How low can the lattice energy of rigid-ion ScI₃ be, over all crystal structures?

Ions are modelled as classical hard spheres with central point charges: Sc³⁺ of radius 0.75 Å and I⁻ of radius 2.2 Å. Two ions that don't overlap have the energy Z_i Z_j/r, with r in Å, so the unit is e²/(4πε₀ Å), about 14.4 eV. The radii only define a model, which needn't reproduce a real compound. Bound E₀, the infimum of the Ewald energy per formula unit over all periodic arrangements with the composition ScI₃, at any density and with any cell.

Bounds are rounded outwards (lower ones down, upper ones up). Gaps and the bounds on M come from the printed energy bounds.

Onsager spreads each charge over its ion's surface. By Newton's theorem no pair energy changes, and the total with the self-energies Z²/(2R) is a nonnegative field energy. So E₀ ≥ −(9/0.75 + 3/2.2)/2 ≈ −(12 + 1.3636)/2 ≥ −6.69. Shells of like sign may overlap, since that only lowers their repulsion. So the cations' shells can grow by δ if the anions' shrink by δ. The best δ solves 9/(0.75 + δ)² = 3/(2.2 − δ)², and δ = 1.12 gives E₀ ≥ −(9/1.87 + 3/1.08)/2 ≈ −(4.8128 + 2.7778)/2 ≥ −3.796.

The contact distances are Sc–Sc 1.5, Sc–I 2.95, I–I 4.4, and the radius ratio is 0.34. Each structure type (or its antitype) below has its free parameters tuned within a range and is shrunk until ions touch. Only the nearest shells are listed.
type | I around Sc | touching, to 0.5% | volume (Å³) | E, at most
ReO₃ | 6 at 3.11, 24 at 6.96 | I–I | 241 | −2.877
Y(OH)₃ (c/a = 0.75) | 3 at 3.21, 6 at 4.16 | I–I | 215 | −2.534
Na₃As (c/a = 1.6) | 2 at 3.59, 3 at 4.18 | I–I | 263 | −2.327
Li₃N (c/a = 0.9) | 2 at 3.43, 6 at 4.40 | I–I | 345 | −2.321
BiF₃ | 8 at 4.40, 6 at 5.08 | I–I | 262 | −2.177
AuCu₃ | 12 at 4.40, 24 at 7.62 | I–I | 241 | −2.174
The first is Pm-3m with a = 6.223, Sc at (0, 0, 0), I at (1/2, 0, 0).
The ReO₃ type lies 0.919 above the better smearing bound. No shells overlap in it, so all of that is field energy.

More generally, replace each pair energy by a smooth h_ij(r) that is no larger beyond contact. If the matrix of Fourier transforms ĥ_ij(k) is positive semidefinite, the sum of h over all pairs and self-pairs is a sum of squares over k, so E₀ ≥ −[h_ScSc(0) + 3h_II(0)]/2. A semidefinite program takes h_ij as a Gaussian-smoothed pair energy plus a polynomial in r² times a Gaussian, and interval arithmetic verifies it. Its dual is the relaxed optimum, a set of neighbour shells (uncertified, and counted only above 0.02 neighbours) that no crystal need have. Gaps are relative to the best lattice energy found.
method | I touching Sc | h_ScSc(0), h_II(0) | lower bound | gap | seconds (per Gaussian width)
ionic radii | – | 12.000, 0.455 | −6.69 | 133% | –
shifted radii | – | 4.813, 0.926 | −3.796 | 32% | –
degree 3 | 7.49 | 3.595, 0.884 | −3.124 | 8.6% | 0.5
degree 7 | 5.93 | 3.4162, 0.8805 | −3.029 | 5.3% | 0.8
degree 15 | 5.88 | 3.4143, 0.8775 | −3.024 | 5.1% | 1.3
degree 23 | 5.87 | 3.414, 0.878 | −3.024 | 5.1% | 1.6
So −3.024 ≤ E₀ ≤ −2.877.

nearest shells | relaxed optimum | ReO₃ type
Sc around Sc | 6.37 at 5.95, 9.82 at 7.51 | 6 at 6.22, 12 at 8.80
I around Sc | 5.87 at 2.95, 26.2 at 6.31 | 6 at 3.11, 24 at 6.96
I around I | 11.9 at 4.40, 15.1 at 6.77 | 8 at 4.40, 6 at 6.22
Without the hard cores between like charges, the bound falls to −3.414, and the optimum has I–I pairs at 2.89.

Write E = −3M/2.95, so that M is an effective Madelung constant at the contact distance. The ReO₃ type has M ≥ 2.829, and no arrangement of these ions has M > 2.974. Its unlike ions are held 3.1113 apart, and referred to that distance its unrounded energy gives the usual Madelung constant 2.9847.